Borromean windows of AAAAB and its parts, in soft-core wells

Particles move in the three-dimensional continuum at zero total momentum, with H = Σkᵢpᵢ² + gΣxᵢⱼ v(rᵢⱼ), p = −i∇ and v(r) = 4 exp(−(r/0.3)²) − exp(−r²). Here k = ħ²/2m is 1/3 for A and 1 for B, and x is 0.5 for AA and 1 for AB. Like particles are bosons. For AAA, AAB, AAAA, AAAB and AAAAB, numbered as written, bound the critical g above which H has negative spectrum. Which can be bound while none of their parts is?

Bounds are rounded outwards (lower ones down, upper ones up), which can only narrow a proved window. The table's ratios come from the printed bounds, and are also rounded outwards.

Counting nodes at zero energy shows that p² + gv first binds at g₀ ∈ [3.2572, 3.2573]. So a pair binds at g₀(kᵢ + kⱼ)/x, which is in [4.342, 4.344] for AA and [4.342, 4.344] for AB.
If the kinetic energy T is at least Σaᵢⱼpᵢⱼ², with each pᵢⱼ conjugate to rᵢⱼ, then H ≥ 0 for g ≤ g₀ min(a/x). The naive shares (kᵢ + kⱼ)/(number of bodies − 1) drop each pair's overall motion, and Hall and Post's (kᵢ + kⱼ)(mᵢ + mⱼ)/Σm do not. Better still, take a simplex with squared edges Dᵢⱼ, put (Dⱼₗ − Dᵢₗ)/2Dᵢⱼ of each spectator's pₗ into pᵢⱼ, match T whenever pᵢ = −pⱼ and the rest vanish, and tune D until a is nearly proportional to x. Shares and their equations are exact rationals, used unrounded, and decimals of a/x are rounded down. In the other direction, a trial state has negative energy above g = ⟨T⟩/⟨−Σxv⟩.

AAA. For AA, the naive a/x = 2/3 gives 2.171, and Hall and Post's 8/9 gives 2.895.

AAB. For AA and AB, the naive a/x = (2/3, 2/3) gives 2.171, and Hall and Post's (8/7, 16/21) gives 2.481. Edges D₁₂ = 8 and D₁₃ = 11 give p₁₂ = (p₁ − p₂)/2 and p₁₃ = (p₁ − p₃)/2 + (3/22)p₂. Matching needs
a₁₂ + (32/121) a₁₃ = 2/3
(1/4) a₁₂ + (170/121) a₁₃ = 4/3
so T = (106/243) p₁₂² + (847/972) (p₁₃² + p₂₃²). Now a/x ≥ (0.8724, 0.8713), and nothing binds up to 2.837.

AAAA. For AA, the naive a/x = 4/9 gives 1.447, and Hall and Post's 2/3 gives 2.171.

AAAB. For AA and AB, the naive a/x = (4/9, 4/9) gives 1.447, and Hall and Post's (4/5, 8/15) gives 1.737. Edges D₁₂ = 14 and D₁₄ = 19 give p₁₂ = (p₁ − p₂)/2 and p₁₄ = (p₁ − p₄)/2 + (5/38)(p₂ + p₃). Matching needs
(3/2) a₁₂ + 0.2715 a₁₄ ≈ 0.6667
(1/2) a₁₂ + 1.7978 a₁₄ ≈ 1.333
so T ≈ 0.3267 (p₁₂² + p₁₃² + p₂₃²) + 0.6508 (p₁₄² + p₂₄² + p₃₄²). Now a/x ≥ (0.6533, 0.6508), and nothing binds up to 2.119.

AAAAB. For AA and AB, the naive a/x = (1/3, 1/3) gives 1.085, and Hall and Post's (8/13, 16/39) gives 1.336. Edges D₁₂ = 26 and D₁₅ = 35 give p₁₂ = (p₁ − p₂)/2 and p₁₅ = (p₁ − p₅)/2 + (9/70)(p₂ + p₃ + p₄). Matching needs
2 a₁₂ + 0.2759 a₁₅ ≈ 0.6667
(3/4) a₁₂ + 2.1853 a₁₅ ≈ 1.333
so T ≈ 0.2615 (p₁₂² + p₁₃² + p₁₄² + p₂₃² + p₂₄² + p₃₄²) + 0.5204 (p₁₅² + p₂₅² + p₃₅² + p₄₅²). Now a/x ≥ (0.5230, 0.5203), and nothing binds up to 1.694.

Sums of correlated Gaussians (their number and time in brackets) give upper bounds. The last column is the critical g relative to the g at which one of the cluster's pairs first binds, so it is at most 1.
cluster | critical g ≥ | ≤, small basis | ≤, large basis | ratio
AAA | 2.895 | 3.463 (8, 0.2 s) | 3.451 (32, 2.0 s) | [0.666, 0.795]
AAB | 2.837 | 3.423 (8, 0.2 s) | 3.390 (32, 1.1 s) | [0.653, 0.781]
AAAA | 2.171 | 2.754 (6, 0.7 s) | 2.745 (28, 14 s) | [0.499, 0.633]
AAAB | 2.119 | 2.716 (6, 0.2 s) | 2.686 (28, 3.6 s) | [0.487, 0.619]
AAAAB | 1.694 | 2.231 (6, 0.8 s) | 2.212 (28, 29 s) | [0.389, 0.510]
AAA is bound with no bound part for 3.451 < g ≤ 4.342. AAB is bound with no bound part for 3.390 < g ≤ 4.342. AAAA is bound with no bound part for 2.745 < g ≤ 2.895. AAAB is bound with no bound part for 2.686 < g ≤ 2.837. AAAAB has negative spectrum before any pair does, but AAAB is only excluded up to 2.119, so which of them binds first is undecided.